A Delsarte–Yudin test of 8 mutually unbiased bases in dimension 16 as a ground state of (1 − r²)³ on ℂP¹⁵

N = 128 pure states of a system with 16 levels act as classical particles. Unit vectors x and y have the distance r = √(1 − |⟨x,y⟩|²). The energy E sums (1 − r²)³ over all 8128 pairs, and E₀ is its minimum. The candidate is 8 of the 17 mutually unbiased bases that are known to exist here.

Bounds are rounded outwards (lower ones down, upper ones up). Unlike other decimals, differences from a bound (also as percentages) use its printed value.

A vector is orthogonal to the 15 others of its basis, and has squared overlap 1/16 with the 112 in other bases.

With t = |⟨x,y⟩|², a pair has f(t) = t³. The zonal polynomials of ℂP¹⁵ are P₁ = (16t − 1)/15, P₂ = (153t² − 34t + 1)/120, P₃ = (1140t³ − 513t² + 54t − 1)/680, … Decimals are calculated from unrounded values, and then rounded.
t | partners n | f | P₁ | P₂ | P₃
0 | 15 | 0 | −1/15 | 1/120 | −1/680
1/16 | 112 | 1/4096 | 0 | −9/2048 | 133/139264
So E/N = ½ Σ n f = 7/512. The candidate's structure factors S_k = 1 + Σ n P_k are S₁ = 0, S₂ = 81/128, S₃ = 9443/8704, so it's a 1-design. Any configuration's S_k are sums of squares, and for h = Σ c_k P_k,
2E/N = 128c₀ − h(1) + Σ n (f − h) + Σ_(k≥1) c_k S_k.
A bound needs h ≤ f and c₁, c₂, … ≥ 0.

Interpolating f at its own 0, 1/16, 1/16 gives Newton coefficients 0, 1/256, 1/8, and h = 47/69632 + (275/12288) P₁ + (5/51) P₂. It proves E₀/N ≥ −0.01735, and misses the candidate by (c₂S₂)/2 ≈ 0.0310.

With S₁ = 0 the 127 partners have the mean t = 7/127, so Jensen's inequality suggests a tangent nearby. At t = 1/18, f = 1/5832 and f′ = 1/108, so the tangent is h = 11/46656 + (5/576) P₁. The slack f − h = (1/9)(t − 1/18)²(1 + 9t) is nonnegative on [0, 1). Hence E₀/N ≥ (128c₀ − h(1))/2 = (128 × 11/46656 − 13/1458)/2, and
0.01063 ≤ E₀/N ≤ 0.01368.

These bounds differ by 0.00305, which is 22% of the upper bound. Of the slack, 84.6% comes from t = 0 and 15.4% from t = 1/16. The candidate is not a ground state: numerical descent reaches a verified E/N ≤ 0.01270, which is below the candidate's E/N by 0.000972, or 32% of the gap. So 0.01063 ≤ E₀/N ≤ 0.01270.